Weighted clusters for the spin-1/2 XXZ model on a 1/3-depleted body-centred cubic lattice, J = (1, 0.3, 0.6, −0.8), Δ = −0.5

Spins 1/2 sit on an infinite body-centred cubic lattice with 1/3 of its sites removed. Its 3D cell has six sites (A, B1, B2, C1, C2, D), and C1(−1,0,0) is C1 shifted by (−1,0,0) cells. Each cell's 16 bonds form four symmetry classes:
class 1, J₁ = 1: B1–C1, B1–C1(−1,0,0), B2–C2, B2–C2(−1,0,0) (making chains)
class 2, J₂ = 0.3: A–C1(0,−1,0), A–C1(−1,−1,0), A–C2(0,0,−1), A–C2(−1,0,−1) (making one-dimensional strands)
class 3, J₃ = 0.6: A–B1, A–B1(1,0,0), A–B2, A–B2(−1,0,0) (making one-dimensional strands)
class 4, J₄ = −0.8: B1–D, B1–D(−1,0,0), B2–D, B2–D(1,0,0) (making one-dimensional strands)
H = Σ J (SˣᵢSˣⱼ + SʸᵢSʸⱼ + Δ SᶻᵢSᶻⱼ) counts each bond once, with Δ = −0.5 and ħ = 1. Bound the ground-state energy per site, e.

Bounds are rounded outwards (lower ones down, upper ones up). Gaps and percentages come from the printed numbers.

Let t₁, t₂, t₃, t₄ be the means of ⟨SˣSˣ + SʸSʸ⟩ over each class and z₁, z₂, z₃, z₄ those of ⟨SᶻSᶻ⟩ over each class. Then e = (2/3)t₁ + 0.2 t₂ + 0.4 t₃ − (8/15)t₄ − (1/3)z₁ − 0.1 z₂ − 0.2 z₃ + (4/15)z₄. One bond splits by its total Sᶻ, with levels −0.375, 0.625, −0.125 in class 1; −0.1125, 0.1875, −0.0375 in class 2; −0.225, 0.375, −0.075 in class 3; −0.5, 0.3, 0.1 in class 4. Term by term, e ≥ −(2/3) × 0.375 − (2/3) × 0.1125 − (2/3) × 0.225 − (2/3) × 0.5 > −0.8084.

Any state bounds e from above. These repeat a unit along the given cell vectors, perhaps with commuting or disjoint gates on top, so that interval arithmetic can evaluate them on the infinite lattice.
optimized unit | repeated by | e ≤
twelve unentangled spins | (1,1,−1) (1,0,0) (0,1,1) | −0.45 + 10⁻⁶
twelve spins with 32 commuting gates exp(−iθSᶻSᶻ), one a bond, in local axes | (1,1,−1) (1,0,0) (0,1,1) | −0.4728
two 12-site clusters | (2,0,0) (1,1,−1) (1,−1,−1) | −0.4691
two 12-site clusters joined by six 4-site gates | (2,0,0) (1,1,−1) (1,−1,−1) | −0.4756

For Anderson's cluster bound, spread one cell's total couplings, 4 for t₁, 1.2 for t₂, 2.4 for t₃, −3.2 for t₄, −2 for z₁, −0.6 for z₂, −1.2 for z₃ and 1.6 for z₄, over the matching terms in a cluster, to make an operator W. Averaged over its symmetry copies, ⟨W⟩ = 6e in the ground state, so e ≥ λ/6 for its lowest eigenvalue λ. The weights can be tuned, and other terms added with weights that cancel over equivalent places, since neither changes that average. These are five of 38 clusters tried with tuned weights, each the best trade-off of bound and simplicity in its size range, except IV, picked as a weaker contrast:
I, B1 with its six neighbours and one further site: B1, A, A(−1,0,0), C2(−1,0,−1), C1, C1(−1,0,0), D, D(−1,0,0)
II, B1 with its six neighbours and three further sites: B1, A, A(−1,0,0), B2(−1,0,0), C1, C1(−1,0,0), A(0,1,0), D, D(−1,0,0), C1(−1,−1,0)
III, B1 with its six neighbours and five further sites: B1, A, A(−1,0,0), B2(−1,0,0), C1, C1(−1,0,0), A(0,1,0), D, D(−1,0,0), C1(−1,−1,0), B1(1,0,0), B1(−1,0,0)
IV, A with its eight neighbours and three further sites: A, B1, B2, B1(1,0,0), B2(−1,0,0), D, C1, C2(−1,0,0), C1(0,−1,0), C2(0,0,−1), C1(−1,−1,0), C2(−1,0,−1)
V, B1 with its six neighbours and seven further sites: B1, A, A(−1,0,0), B2(−1,0,0), C1, C1(−1,0,0), A(0,1,0), D, D(−1,0,0), C1(−1,−1,0), B1(1,0,0), B1(−1,0,0), B2, B2(−2,0,0)

The table has certified lower bounds on e, with the number of free weights in brackets. The gap is from a row's best bound to the best trial state's energy, relative to that energy's magnitude, 0.4756.
cluster | sites | bonds by class | equal weights | tuned weights | added pair terms | added four-site terms | gap | seconds
I | 8 | 2+2+2+2 | −0.5171 | none free | none free | none free | 8.7% | 0.1
II | 10 | 2+4+4+4 | −0.5123 | −0.5050 (6) | none free | not run | 6.2% | 0.3
III | 12 | 4+4+6+6 | −0.5064 | −0.4978 (12) | none free | not run | 4.7% | 1
IV | 12 | 4+4+4+4 | −0.5075 | none free | none free | not run | 6.7% | 0.2
V | 14 | 4+4+8+8 | −0.5022 | −0.4925 (16) | −0.4918 (30) | not run | 3.4% | 9
On V, tuned weights close 36% of the gap from −0.5022 and added pair terms 2.6%. The 10 sites of II beat the 12 of IV by 0.0025.

Number the sites of II from 1 to 10. Each row's terms share its weight evenly.
for | terms | equal weight | mean in a ground state of that W | tuned weight
t₁ | 1–5, 1–6 | 4 | −0.298 | 4
t₂ | 2–10, 3–10 | 0.6 | −0.309 | 0.06
t₂ | 5–7, 6–7 | 0.6 | −0.294 | 1.14
t₃ | 1–2, 1–3 | 1.2 | −0.254 | 3.07
t₃ | 2–4, 3–4 | 1.2 | −0.246 | −0.67
t₄ | 1–8, 1–9 | −1.6 | 0.276 | −1.65
t₄ | 4–8, 4–9 | −1.6 | 0.327 | −1.55
z₁ | 1–5, 1–6 | −2 | −0.052 | −2
z₂ | 2–10, 3–10 | −0.3 | −0.062 | 0.06
z₂ | 5–7, 6–7 | −0.3 | −0.048 | −0.66
z₃ | 1–2, 1–3 | −0.6 | −0.016 | −1.85
z₃ | 2–4, 3–4 | −0.6 | −0.021 | 0.65
z₄ | 1–8, 1–9 | 0.8 | −0.048 | 2.72
z₄ | 4–8, 4–9 | 0.8 | −0.095 | −1.12
Equal weights let t₄ be 0.276 on 1–8 but 0.327 on the equivalent 4–8. Tuning gives these two terms the weights −0.83 and −0.78, and both means become 0.302 in a mixture of the tuned W's lowest states. For total Sᶻ = 0, 1, 2, 3, 4, W's lowest levels are −3.0304, −3.0308, −2.8916, −2.5739, −1.9975, and no other sector goes below the least of them. With these rounded weights, interval Cholesky factorization proves W ≥ −3.0308, so e ≥ −0.5052. The table's −0.5050 comes from a separate certificate, with the weights tuned to seven decimals.

The best lower bound is the table's entry for V with added pair terms, whose certificate isn't printed. So −0.4918 ≤ e ≤ −0.4756, which is 0.0256 to 0.0418 below the unentangled state's −0.45. Quantum Monte Carlo on 960 sites at temperature 1/40 gives an uncertified −0.4780 ± 0.0002, 85% of the way from the lower bound to the upper.
uncertified mean | optimum of cluster V | best trial state | difference × coefficient in e
t₁ | −0.2750 | −0.2654 | 0.0064
t₂ | −0.2818 | −0.2465 | 0.0071
t₃ | −0.2653 | −0.2486 | 0.0067
t₄ | 0.2838 | 0.2773 | 0.0035
z₁ | −0.0313 | −0.0239 | −0.0025
z₂ | −0.0340 | −0.0028 | −0.0031
z₃ | −0.0220 | −0.0083 | −0.0027
z₄ | −0.0481 | −0.0453 | 0.0007
The last column adds up to 0.0161, which differs from cluster V's gap of 0.0162 owing to rounding.

Retuning cluster III, without added terms, at other values of Δ gives these bounds, beside some of its uncertified means:
Δ | e ≥ | z₁ | z₂ | z₃ | z₄
−1.1 | −0.5374 | 0.22 | 0.24 | 0.22 | −0.20
−0.9 | −0.4986 | −0.02 | −0.03 | −0.02 | −0.07
−0.7 | −0.4972 | −0.02 | −0.04 | −0.02 | −0.06
−0.3 | −0.5004 | −0.04 | −0.04 | −0.03 | −0.05
−0.1 | −0.5049 | −0.04 | −0.05 | −0.03 | −0.04
0.3 | −0.5201 | −0.06 | −0.06 | −0.04 | −0.03
Used as a trial state at another Δ, the original ground state has energy e + ((2/3)z₁ + 0.2 z₂ + 0.4 z₃ − (8/15)z₄)(Δ + 0.5), which can't be below that row's bound. Since e ≤ −0.4756, Δ = 0.3 gives (2/3)z₁ + 0.2 z₂ + 0.4 z₃ − (8/15)z₄ ≥ (−0.5201 + 0.4756)/0.8 ≥ −0.056 and Δ = −0.9 gives (2/3)z₁ + 0.2 z₂ + 0.4 z₃ − (8/15)z₄ ≤ (−0.4986 + 0.4756)/(−0.4) ≤ 0.058.